Frustrating spins 1/2 on a 10-site fragment of the face-centred cubic lattice

All 10 sites have spin s = 1/2. H = Σ J Sᵢ·Sⱼ over 19 bonds:
J = 1 on 1–2, 2–4, 2–5, 3–4, 3–5, 3–8, 3–9, 3–10, 6–7, 7–8, 7–9
J = x on 2–3, 3–7, 4–8, 4–10, 5–9, 5–10, 8–10, 9–10
As x rises from 0, bound the first point x* at which the ground state's total spin changes.

Bounds are rounded outwards (lower ones down, upper ones up), and the intercepts and slopes of the states' lines are rounded up. Percentages come from the printed bounds.

Write H = A + xB. For x ≤ 0, Lieb–Mattis applies to the sublattices {1,4,5,6,8,9,10} and {2,3,7}, of spins 7×1/2 = 7/2 and 3×1/2 = 3/2, so S = 2. Let E be the lowest energy with S = 2, and F that of the other 5 sectors. Certified diagonalization (<0.1 s) gives, at x = 0:
S | multiplets | energy ≥ | slope ⟨B⟩ ≤
0 | 42 | −3.506 | 0.319
1 | 90 | −3.879 | 1.141
2 | 75 | −4.147 | 1.654
3 | 35 | −2.377 | 1.747
4 | 9 | −0.394 | 1.507
5 | 1 | 2.749 | 2.001

Split B into solvable pieces, with S(…) summing spins:
  S₃·S(2,7) ≥ −(1/2)×(1 + 1) = −1
  0.5 S(4,8,10)² ≥ 0.5×(1/2)×(3/2) = 0.375; likewise S(5,9,10)²
Subtract the squares' s(s+1) terms, 3×0.75 = 2.25. So B ≥ −1 + 2×0.375 − 2.25 = −2.5. By Weyl, F ≥ −3.879 − 2.5x while E's state at x = 0 gives E ≤ −4.146 + 1.654x, so x* ≥ 0.267/4.154 ≥ 0.0642.

E and F are concave, so they lie above their chords and below their states' lines ⟨A⟩ + x⟨B⟩. The spin holds while one of E's lines is under F's chords, and has changed once one of F's lines is under E's chords. A coarse scan first finds the spin changed at x = 0.5, so start there.
x = 0.5: E ≥ −3.418 with line −3.989 + 1.146x, and F ≥ −3.965 (S = 1) with line −3.611 − 0.705x.
  −4.146 + 1.654x minus F's chord is −0.267 at 0 and 0.646 at 0.5, so x* ≥ 0.5×0.267/0.913 ≥ 0.14.
  −3.611 − 0.705x minus E's chord is 0.536 at 0 and −0.5455 at 0.5, so x* ≤ 0.5×0.536/1.0815 ≤ 0.25.
x = 0.2: E ≥ −3.828 with line −4.133 + 1.531x, and F ≥ −3.779 (S = 1) with line −3.681 − 0.481x.
  [0, 0.2] is safe: at worst, at 0.2, −3.826 < −3.779.
  −4.133 + 1.531x minus F's chord is −0.0478 at 0.2 and 0.5975 at 0.5, so x* ≥ 0.2 + 0.3×0.0478/0.6453 ≥ 0.2222.
  −3.681 − 0.481x minus E's chord is 0.0508 at 0.2 and −0.5035 at 0.5, so x* ≤ 0.2 + 0.3×0.0508/0.5543 ≤ 0.2275.
x = 0.23: E ≥ −3.782 with line −4.1281 + 1.5054x, and F ≥ −3.7933 (S = 1) with line −3.6724 − 0.5251x.
  −4.1281 + 1.5054x minus F's chord is −0.04802 at 0.2 and 0.011442 at 0.23, so x* ≥ 0.2 + 0.03×0.04802/0.059462 ≥ 0.2242.
  −3.6724 − 0.5251x minus E's chord is 0.05058 at 0.2 and −0.011173 at 0.23, so x* ≤ 0.2 + 0.03×0.05058/0.061753 ≤ 0.2246.

So 0.2242 ≤ x* ≤ 0.2246. The width is 0.18% of the lower end, and Weyl's bound reached 29% of that end. To first order in x, S = 0 would cross at (−3.506 + 4.147)/(1.654 − 0.319) ≈ 0.480. Classical spins start to cant near 0.195. Further diagonalization finds a ground state with S = 1 at x = 0.226 and 0.5; S = 0 at x = 1, 1.5, 2, 3 and 5; S = 1 at x = 10.